Lehmann's bounds on three ¹A′ levels of LiHeH₂⁵⁺ (square, R = 1.25 bohr)

Two electrons move in the continuum around fixed nuclei: Li, He, H(1) and H(2) go round a square of side R, where R = 1.25. In atomic units Ĥ = h₁ + h₂ + 1/r₁₂, with h = −∇²/2 − 3/r_Li − 2/r_He − 1/r_H(1) − 1/r_H(2). Energies omit the nuclear repulsion, 1/1.25 + 2/1.25 + 3/1.25 + 6/1.25 + 2/1.768 + 3/1.768 ≈ 12.428. The point group is Cs, with Li at (0.64, 0, 0), He at (−0.40, 0.69, 0), H(1) at (−1.09, −0.35, 0) and H(2) at (−0.05, −1.04, 0). In the sector ¹A′ (totally symmetric), the levels are E₀ ≤ E₁ ≤ …, with each multiplet counted once. Enclose the lowest few together.

Energy bounds are rounded outwards (lower ones and ρ down, upper ones up), and certified gaps are rounded up. Heights above E₀ and their percentages come from the printed bounds.

The states of h below −1.85 are counted by the eigenvalues above 1 of its Birman–Schwinger kernel. Expanding that in 1540 Sturmians, with a bound on the rest, shows that eigenvalue number 14 is at most 0.959, so there are only 13: 9×a′ + 4×a″. Gaussian orbitals |i⟩ approximate those, and 8×a′ + 3×a″ more allow for correlation. Bounds on their residuals prove h ≥ Σ eᵢ|i⟩⟨i| − 1.85(1 − P), where P projects on all 24. These are the main ones used below, with their radius about the centre of charge, their mean inverse distance from each kind of centre (which shows where they sit) and their e:

orbital | √⟨r²⟩ | ⟨1/r_Li⟩ | ⟨1/r_He⟩ | ⟨1/r_H(1)⟩ | ⟨1/r_H(2)⟩ | e
1a′ | 0.801 | 2.83 | 0.93 | 0.61 | 0.82 | −7.584
2a′ | 1.02 | 1.13 | 1.99 | 0.89 | 0.64 | −5.454
3a′ | 1.21 | 0.88 | 0.85 | 0.99 | 1.31 | −4.371
4a′ | 1.6 | 0.82 | 0.71 | 0.87 | 0.89 | −3.138
5a′ | 1.7 | 0.80 | 0.70 | 0.80 | 0.60 | −3.048
6a′ | 1.6 | 0.85 | 0.85 | 0.61 | 0.64 | −2.806

Without repulsion a configuration has its bare energy, the sum of its e. A state with an electron outside P is only known to lie above −7.584 − 1.85 = −9.434, a ceiling on every bound from these orbitals. Bazley's projection restores part of the repulsion: by Cauchy–Schwarz, 1/r₁₂ is at least the operator that is (Q r₁₂ Q)⁻¹ on a set Q of configurations and 0 elsewhere, so that replacement lowers every level.

Alone in Q, a configuration is lifted by 1/⟨r₁₂⟩, which is less than its true ⟨1/r₁₂⟩, while the others stay at their bare energies. The lowest few are:

sector | configuration | bare | ⟨r₁₂⟩ | bare + 1/⟨r₁₂⟩ | ⟨1/r₁₂⟩
¹A′ | (1a′)² | −7.584 − 7.584 = −15.168 | 0.7821 | −13.89 | 1.76
¹A′ | 1a′ 2a′ | −7.584 − 5.454 = −13.038 | 1.184 | −12.19 | 1.17
¹A′ | 1a′ 3a′ | −7.584 − 4.371 = −11.955 | 1.356 | −11.22 | 0.939
¹A′ | (2a′)² | −5.454 − 5.454 = −10.908 | 1.105 | −10.00 | 1.26
¹A′ | 1a′ 4a′ | −7.584 − 3.138 = −10.722 | 1.685 | −10.13 | 0.783
¹A′ | 1a′ 5a′ | −7.584 − 3.048 = −10.632 | 1.693 | −10.04 | 0.828
¹A′ | 1a′ 6a′ | −7.584 − 2.806 = −10.390 | 1.582 | −9.76 | 0.854

That projection supplies a ρ ≤ Eₙ. Take the lowest n Ritz functions ψ of K correlated Gaussians, with upper bounds λ and residuals r = (Ĥ − λ)ψ. If their matrix of (Ĥ − x)(Ĥ − ρ) has k negative eigenvalues, then at least k levels lie between x and ρ, so Eₙ₋ₖ > x. That is Lehmann's bound. Even with half its kinetic energy, h is certified to stay above −13.2. So with T the electrons' kinetic energy and any s > 0, Ĥ + c ≥ (T + s)/2 for c = 26.4 + s/2. Dividing the product by Ĥ + c gives a weighted bound, in which (ρ + c)μ takes the place of ‖r‖² when x is near λ, for a certified μ ≥ 2⟨r|(T + s)⁻¹|r⟩. For comparison, "one by one" estimates the gap from applying that to single functions from the top down, each taking as its ρ the better of the result for the level above and Bazley's bound on it.

¹A′ has 17·18/2 (a′⊗a′) + 7·8/2 (a″⊗a″) = 181 configurations. With Q made from the lowest orbitals:

orbitals | size of Q | E₀ ≥ | E₁ ≥ | E₂ ≥ | E₃ ≥
1 | 1 | −13.890 | −13.038 | −11.955 | −10.908
2 | 3 | −13.850 | −12.116 | −11.955 | −10.722
3 | 6 | −13.841 | −12.112 | −11.207 | −10.722
4 | 7 | −13.837 | −12.111 | −11.207 | −10.722
6 | 16 | −13.808 | −12.091 | −11.193 | −10.390
9 | 31 | −13.799 | −12.069 | −11.183 | −10.102
13 | 55 | −13.793 | −12.060 | −11.164 | −10.101
18 | 115 | −13.753 | −12.024 | −11.152 | −10.052
24 | 181 | −13.696 | −11.975 | −11.119 | −10.041

Take n = 3, ρ = −10.041, s = 5 and c = 28.9. In brackets is each Ritz value's gap to its weighted lower bound, with both rounded outwards:

K | λ₀ | λ₁ | λ₂ | seconds
12 | −13.508 (1.136) | −11.789 (2.521) | −10.902 (2.442) | 0.2
24 | −13.567 (0.237) | −11.855 (0.893) | −11.024 (1.489) | 0.5
48 | −13.583 (0.067) | −11.883 (0.204) | −11.075 (0.472) | 1.7
96 | −13.587 (0.015) | −11.891 (0.040) | −11.086 (0.095) | 5.2
192 | −13.5883 (0.0023) | −11.8924 (0.0070) | −11.088 (0.017) | 18
384 | −13.58854 (0.00031) | −11.89274 (0.00097) | −11.0892 (0.0025) | 75

At K = 384, the certified gaps compare with the estimates from the matrix's diagonal alone:

level | ‖r‖²/(ρ − λ) | unweighted gap | μ(ρ + c)/(ρ − λ) | weighted gap | one by one
E₀ | 0.889/3.54754 ≈ 0.25 | 0.26 | 5.60×10⁻⁵·18.859/3.54754 ≈ 0.00030 | 0.00031 | 0.00056
E₁ | 0.993/1.85174 ≈ 0.54 | 0.54 | 9.42×10⁻⁵·18.859/1.85174 ≈ 0.00096 | 0.00097 | 0.0021
E₂ | 0.845/1.0482 ≈ 0.81 | 0.81 | 0.000131·18.859/1.0482 ≈ 0.0024 | 0.0025 | 0.0024

level | leading configurations (uncertified) | best enclosure | height above E₀
E₀ | (1a′)² 94% | [−13.58885, −13.58854] | —
E₁ | 1a′ 2a′ 92% | [−11.89371, −11.89274] | [1.69483, 1.69611] (±0.038%)
E₂ | 1a′ 3a′ 96% | [−11.0917, −11.0892] | [2.49684, 2.49965] (±0.056%)